Two-dimensional H₂⁺ at a bond length of 0.2 in an elliptical cavity: a lower bound from the local energy, built term by term

An electron moves in the xz plane around two fixed nuclei on the z axis: A, of charge 1, at z = −0.1, and B, of charge 1, at z = 0.1. Its distances are a from A and b from B. A hard wall confines it to a + b ≤ 0.3. E is the ground-state energy. In atomic units, without the constant Coulomb energy between A and B,
  H = −∇²/2 + V, with V = −1/a − 1/b.
A large variational calculation gives E ≈ 153.659 (computed). The task is to prove a lower bound without a basis set.

The configurations are |a − b| ≤ 0.2 ≤ a + b ≤ 0.3. Let c = (a² + b² − 0.04)/(2ab), the cosine of the angle between the directions to A and B. The lowest state is unique and has no nodes, so it is a function of a and b that is symmetric in a and b. With Δ = ∇²,
  |∇a|² = 1, |∇b|² = 1, ∇a·∇b = c, Δa = 1/a, Δb = 1/b.

The local energy of φ = exp(−S) is
  W = Hφ/φ = V + ΔS/2 − |∇S|²/2.
For any state ψ of this form, integration by parts gives ⟨ψ|H − W|ψ⟩ = ∫|∇ψ − ψ∇φ/φ|²/2 ≥ 0, so E ≥ inf W (Barta's inequality). Here S must be finite inside the region. It may have cusps, but no kink across a line, which would add a delta function to W. W is concave in the coefficients of S, so optimizing them is a convex problem with one constraint for each configuration, and only a few constraints are active. Adding a multiple of f to S changes W at the rate Δf/2 − ∇S·∇f. It can raise the best bound by at most its coefficient times the sum of these rates, weighted by the active constraints' Lagrange multipliers. Limits are for ε → 0⁺. Where W diverges, the constraint is that its leading coefficient is not negative, and the rates are those of that coefficient. The rates use the printed coefficients. Multipliers and optimized values are only computed. The multipliers add up to 1, apart from those where W diverges, and negligible ones are left out. “Proved” means that W ≥ the bound, with its denominators cleared, was verified rigorously for all configurations by Bernstein subdivision. Proved bounds are rounded down, and the gaps and their percentages come from the bounds and E as printed.

Start with S = α(a + b) + β ln(0.3 − a − b), for which
  W = (α − 2)/(2a) + (α − 2)/(2b) − β/(2a(0.3 − a − b)) − β/(2b(0.3 − a − b)) − β/(0.3 − a − b)² − βc/(0.3 − a − b)² − (α − β/(0.3 − a − b))² − c(α − β/(0.3 − a − b))².
With β = −1 and α = 2, E ≥ 94 is proved, which leaves a gap of 60 to the computed E.
At the optimum, the active constraints are:
  (1) a = 0.109, b = 0.109 (in the midplane): multiplier 1
  (2) a = 0.15 − ε, b = 0.15 − ε (at the wall, in the midplane): ε²W → −5β²/18 − 5β/18, multiplier 180
Constraint (1) lies on a = b, where
  W = (α − 2)/b − 10β/(b(3 − 20b)) + 2β(1 − 50b²)/(b²(3 − 20b)²) − 100β/(3 − 20b)² − (100b² − 1)(α − 10β/(3 − 20b))²/(5000b⁴) − (0.02α(50b² − 1)/b² + α − 0.2β(50b² − 1)/(b²(3 − 20b)) − 10β/(3 − 20b))²/2.

Each new term comes from a scan of simple ones, with constants sized from the variational wave function. Every candidate in turn is added, with all the coefficients roughly optimized, and one is picked by how much of the gap it closes, with a penalty for a long Δf. The other candidates shown are sampled afterwards, favouring those that gain, but leaving out any that beat it or nearly tie. Pairs of the candidates shown are tried too, though some may be skipped. A pair is kept only if it looks clearly better than those tried that include the term picked and have no tiny coefficient. The search also tries dropping a term that it added earlier, or changing any constant in it. These tries are reported only when they are adopted.

Round 1. About 40 candidates are tried for a term γf, including these:
  f = ln(0.05 + a²) + ln(0.05 + b²), Δf = 4/(0.05 + a²) − 4a²/(0.05 + a²)² + 4/(0.05 + b²) − 4b²/(0.05 + b²)².
  f = a²/(0.3 + a) + b²/(0.3 + b), Δf = 4/(0.3 + a) − 5a/(0.3 + a)² + 2a²/(0.3 + a)³ + 4/(0.3 + b) − 5b/(0.3 + b)² + 2b²/(0.3 + b)³.
  f = 1/(a² + b²), Δf = −8/(a² + b²)² + 8a²/(a² + b²)³ + 8b²/(a² + b²)³ + 16abc/(a² + b²)³.
  f = ab/(0.03 + ab), Δf = 12(1 − 50a² − 50b²)(100ab − 3)/(ab(3 + 100ab)³).
  f = a² + b², Δf = 8.
With all the coefficients optimized again:
  f | rates at (1), (2) | weighted sum | best γ | bound
  ln(0.05 + a²) + ln(0.05 + b²) | 21, 0 | 21 | 2.0 | 132
  a²/(0.3 + a) + b²/(0.3 + b) | 2.7, 0 | 2.7 | 17 | 137
  1/(a² + b²) | −1400, 0 | −1400 | −0.0078 | 102
  ab/(0.03 + ab) | −14, 0 | −14 | −2.0 | 123
  a² + b² | 2.0, 0 | 2 | 27 | 141
Keep a² + b², so that S = α(a + b) + β ln(0.3 − a − b) + γ(a² + b²).
With γ = 27, β = −0.94 and α = −3.85, E ≥ 140.6 is proved, which leaves a gap of 13.
At the optimum, the active constraints are:
  (1) a = 0.1485, b = 0.0515 (between A and B, on the side of B): multiplier 0.73
  (2) a = 0.177, b = 0.08 (on the side of B): multiplier 0.27
Constraint (1) lies on a = 0.1 + 0.5ℓ, b = 0.1 − 0.5ℓ for some ℓ, where
  W = 4γ + 5(α − 10β − 2)/(1 + 5ℓ) + 5(α − 10β − 2)/(1 − 5ℓ) − (0.2γ(1 + 5ℓ) − 0.2γ(1 − 5ℓ))²/2.

Round 2. About 35 candidates are tried for a term δf, including these:
  f = 1/(a² + b²).
  f = (a − b)², Δf = 8 − 2a/b − 2b/a − 4c.
  f = (a + b)³, Δf = 3a²/b + 21a + 3b²/a + 21b + 12ac + 12bc.
  f = ln(0.03 + a) + ln(0.03 + b), Δf = 1/(a(0.03 + a)) − 1/(0.03 + a)² + 1/(b(0.03 + b)) − 1/(0.03 + b)².
  f = 1/(a + b), Δf = −1/(a(a + b)²) − 1/(b(a + b)²) + 4(1 + c)/(a + b)³.
  f = (a − b)⁶, Δf = 6(a − b)⁵/a − 6(a − b)⁵/b + 60(1 − c)(a − b)⁴.
One more from the sample is left out, because its weighted sum of rates is unreliable.
With all the coefficients optimized again:
  f | rates at (1), (2) | weighted sum | best δ | bound
  1/(a² + b²) | −2400, 8500 | 540 | no gain (meaning under about 1% of what is left to gain)
  (a − b)² | 0.74, 0.40 | 0.65 | 5.9 | 144.3
  (a + b)³ | 1.6, −5.9 | −0.43 | −8.8 | 143.9
  ln(0.03 + a) + ln(0.03 + b) | 82, −290 | −18 | −0.17 | 141.8
  1/(a + b) | −330, 670 | −60 | −0.054 | 143.9
  (a − b)⁶ | 0.0044, 0.0024 | 0.0039 | 1400 | 145.4
Keep (a − b)⁶, so that S = α(a + b) + β ln(0.3 − a − b) + γ(a² + b²) + δ(a − b)⁶.
With δ = 1400, γ = 30.5, β = −0.92 and α = −4.5, E ≥ 145.2 is proved, which leaves a gap of 8.5.
At the optimum, the active constraints are:
  (1) a = 0.1425, b = 0.0575 (between A and B, on the side of B): multiplier 0.81
  (2) a = 0.171, b = 0.087 (on the side of B): multiplier 0.13
  (3) a = 0.229, b = 0.029 (on the axis, on the side of B): multiplier 0.06
  (4) a = 0.2 + ε, b = ε (at B): εW → α/2 − 5β − 3δ/3125 − 1, multiplier 0.52
Constraint (3) lies on a = 0.2 + b, where
  W = (3125α − 6δ − 6250)/(6250b) + 4γ + (3125α + 6δ − 6250)/(1250(1 + 5b)) − 25β/((1 + 5b)(1 − 20b)) − 5β/(b(1 − 20b)) − 200β/(1 − 20b)² − (2α + 0.4γ(1 + 5b) + 2γb − 20β/(1 − 20b))²/2.

Round 3. About 35 candidates are tried for a term ηf, including these:
  f = ln(0.01 + a²) + ln(0.01 + b²), Δf = 4/(0.01 + a²) − 4a²/(0.01 + a²)² + 4/(0.01 + b²) − 4b²/(0.01 + b²)².
  f = (a − b)².
  f = ln(1/200 + a²) + ln(1/200 + b²), Δf = 4/(1/200 + a²) − 4a²/(1/200 + a²)² + 4/(1/200 + b²) − 4b²/(1/200 + b²)².
  f = ln(a + b), Δf = 1/(25ab(a + b)²).
With all the coefficients optimized again:
  f | rates at (1), (2), (3), (4) | weighted sum | best η | bound
  ln(0.01 + a²) + ln(0.01 + b²) | 130, −340, −470, 0 | 33 | no gain
  (a − b)² | 1.3, 0.77, −6.0, −0.2 | 0.69 | 7.3 | 150.1
  ln(1/200 + a²) + ln(1/200 + b²) | 170, −450, −610, 0 | 43 | no gain
  ln(a + b) | 61, −150, −350, 2.5 | 10 | 0.66 | 149.8
Keep (a − b)², so that S = α(a + b) + β ln(0.3 − a − b) + γ(a² + b²) + δ(a − b)⁶ + η(a − b)².
With η = 7.4, δ = 1400, γ = 17.3, β = −1 and α = −2.35, E ≥ 149.9 is proved, which leaves a gap of 3.8.
At the optimum, the active constraints are:
  (1) a = 0.146, b = 0.054 (between A and B, on the side of B): multiplier 0.65
  (2) a = 0.166, b = 0.075 (on the side of B): multiplier 0.28
  (3) a = 0.22, b = 0.02 (on the axis, on the side of B): multiplier 0.07
  (4) a = 0.15 − ε, b = 0.15 − ε (at the wall, in the midplane): ε²W → −5β²/18 − 5β/18, multiplier 150

Round 4. About 30 candidates are tried for a term ζf, including these:
  f = ln(0.02 + (a − b)²), Δf = 4(1 + 10a − 10b)(1 − 10a + 10b)/(ab(1 + 50a² − 100ab + 50b²)²).
  f = ln(a² + b²), Δf = 4/(25(a² + b²)²).
  f = ln(0.01 + a² + b²), Δf = 2400/(1 + 100a² + 100b²)².
  f = a²/(0.01 + a²) + b²/(0.01 + b²), Δf = 4/(0.01 + a²) − 12a²/(0.01 + a²)² + 8a⁴/(0.01 + a²)³ + 4/(0.01 + b²) − 12b²/(0.01 + b²)² + 8b⁴/(0.01 + b²)³.
  f = 1/(a² + b²).
  f = ln(0.1 + a) + ln(0.1 + b), Δf = 1/(a(0.1 + a)) − 1/(0.1 + a)² + 1/(b(0.1 + b)) − 1/(0.1 + b)².
With all the coefficients optimized again:
  f | rates at (1), (2), (3), (4) | weighted sum | best ζ | bound
  ln(0.02 + (a − b)²) | −59, −35, −150, 0 | −59 | −0.056 | 153.2
  ln(a² + b²) | 90.6, −146, −330, 0 | −5.1 | no gain
  ln(0.01 + a² + b²) | 70.1, −104, −267, 0 | −2.2 | no gain
  a²/(0.01 + a²) + b²/(0.01 + b²) | 79, −85, −17, 0 | 26 | 0.11 | 150.3
  1/(a² + b²) | −2500, 5800, 7700, 0 | 540 | 0.00061 | 150.3
  ln(0.1 + a) + ln(0.1 + b) | 59, −96, −250, 0 | −6.0 | no gain
Keep ln(0.02 + (a − b)²), so that S = α(a + b) + β ln(0.3 − a − b) + γ(a² + b²) + δ(a − b)⁶ + η(a − b)² + ζ ln(0.02 + (a − b)²).
With ζ = −0.056, η = 9.4, δ = 1070, γ = 18.04, β = −1 and α = −2.54, E ≥ 153.13 is proved, which leaves a gap of 0.53.

In all, S = −2.54(a + b) − ln(0.3 − a − b) + 18.04(a² + b²) + 1070(a − b)⁶ + 9.4(a − b)² − 0.056 ln(0.02 + (a − b)²)
gives E ≥ 153.13. The gap is 0.89% of the first one. Optimized, all the terms give 153.16, and leaving out one that was added earlier would give:
  without a² + b²: 144.9
  without (a − b)⁶: 148.3
  without (a − b)²: 147.0